Bounds from concavity in the Hubbard model on a chain with four-rings and three sites per cell at n = 1

Spin-½ electrons move on an infinite one-dimensional lattice with sites A, B and C in each cell. Each cell's bonds, with the far end's cell offset in brackets, are of three types:
  α: A–B, A–C
  β: A–A(1)
  γ: B–C(1)
Coordination numbers are 4 for A, and 2 for B and C.

  H = −Σ_bonds t T_ij + Σ_sites (U/2) q_i²,

with T_ij = Σ_σ (c†_iσ c_jσ + h.c.) and q_i = n_i − 1. Here t = 1 and U = 8. There is n = 1 electron per site, and e is the ground-state energy per site. What do energy bounds at other values of U prove about w = ⟨∂H/∂U⟩ per site, in any ground state at U = 8?

Bounds on e and w are rounded outwards (lower ones down, upper ones up). Gaps come from the printed numbers.

Here w = (1/6)⟨q_i² on A⟩ + (1/3)⟨q_i² on B and C⟩, averaged over equivalent terms. The ground state at U = 8 is a trial state at any other U, so e(U) ≤ e(8) + (U − 8)w. A lower bound at a larger U therefore limits w from below, and one at a smaller U from above.

Lower bounds come from Anderson's argument. In a symmetry-averaged state equivalent terms have equal means, so one cell of H has the same mean as any cluster operator h with the same total coefficient for each type of term. That mean is at least the lowest level of h over all particle numbers. The equivalent sites are B ~ C. The coefficients are optimized on the sites A0 B0 A1 C1, and then on A0 B0 A1 B1 C1 A2 C2, there with T_ij and S_i·S_j allowed on further pairs (S_i the spin at i), in 0.7 s a point. Sites are named by position, so B1 is site B of cell 1. Upper bounds are from matrix-product states of bond dimension up to 56. The gap between the two is given relative to the energy that the upper bound gains over uncorrelated sites, filled at random so as to minimize just the on-site terms. These have energy 0.

At U = 8, with sites numbered from 1 as listed, the coefficients on four sites round to
  h = −2(T_12 + T_34)/2 − T_13 − T_24 + 4(q_1² + q_3²)/2 + 8(q_2² + q_4²)/2.
With 0, 1, 2, … electrons the lowest levels are about 12.00, 6.59, 2.29, 0.08, −1.690, 0.08, 2.29, 6.59, 12.00. The proved minimum gives e ≥ −1.6901/3 ≥ −0.5634.

At U = 16, the coefficients on four sites round to
  h = −2(T_12 + T_34)/2 − T_13 − T_24 + 8(q_1² + q_3²)/2 + 16(q_2² + q_4²)/2.
The levels are about 24.00, 14.76, 7.16, 2.50, −0.988, 2.50, 7.16, 14.76, 24.00. The proved minimum gives e ≥ −0.9880/3 ≥ −0.3294.

The table's other lower bounds, including all those on 7 sites, come from separate certificates that are not shown. Unless stated otherwise, what follows uses the better lower bound in each row.
U | lower bound, 4 sites | lower bound, 7 sites | upper bound | gap
0 | −1.3334 | −1.2823 | – | –
2 | −1.0279 | −0.9067 | – | –
4 | −0.8202 | −0.6673 | −0.6368 | 4.8%
6 | −0.6722 | −0.5151 | – | –
8 | −0.5634 | −0.4131 | −0.3869 | 6.8%
12 | −0.4186 | −0.2899 | – | –
16 | −0.3294 | −0.2209 | −0.2078 | 6.3%
24 | −0.2284 | −0.1484 | – | –
32 | −0.1739 | −0.1113 | – | –

The chords from U = 8 are:
  to 0: w ≤ (−0.3869 + 1.2823)/8 ≤ 0.112
  to 2: w ≤ (−0.3869 + 0.9067)/6 ≤ 0.087
  to 4: w ≤ (−0.3869 + 0.6673)/4 ≤ 0.071
  to 6: w ≤ (−0.3869 + 0.5151)/2 ≤ 0.065
  to 12: w ≥ (−0.2899 + 0.3869)/4 ≥ 0.024
  to 16: w ≥ (−0.2209 + 0.3869)/8 ≥ 0.020
  to 24: w ≥ (−0.1484 + 0.3869)/16 ≥ 0.014
  to 32: w ≥ (−0.1113 + 0.3869)/24 ≥ 0.011
So 0.024 ≤ w ≤ 0.065, from U = 12 and 6. The trial state has 0.040 (uncertified). With four sites the range is 0.009 to 0.107.

At U = 4 the best chords go to 6 and 2: w ≥ (−0.5151 + 0.6368)/2 ≥ 0.060 and w ≤ (−0.6368 + 0.9067)/2 ≤ 0.135, against 0.094 in the trial state.
At U = 16 the best chords go to 24 and 12: w ≥ (−0.1484 + 0.2078)/8 ≥ 0.007 and w ≤ (−0.2078 + 0.2899)/4 ≤ 0.021, against 0.012 in the trial state.
Thus w falls by at least 0.039 from U = 4 to 16. Concavity also fills in the table: e(10) is at least the average of −0.4131 and −0.2899, so at least −0.3515, and at most −0.3869 + 2 × (0.065) ≤ −0.2569.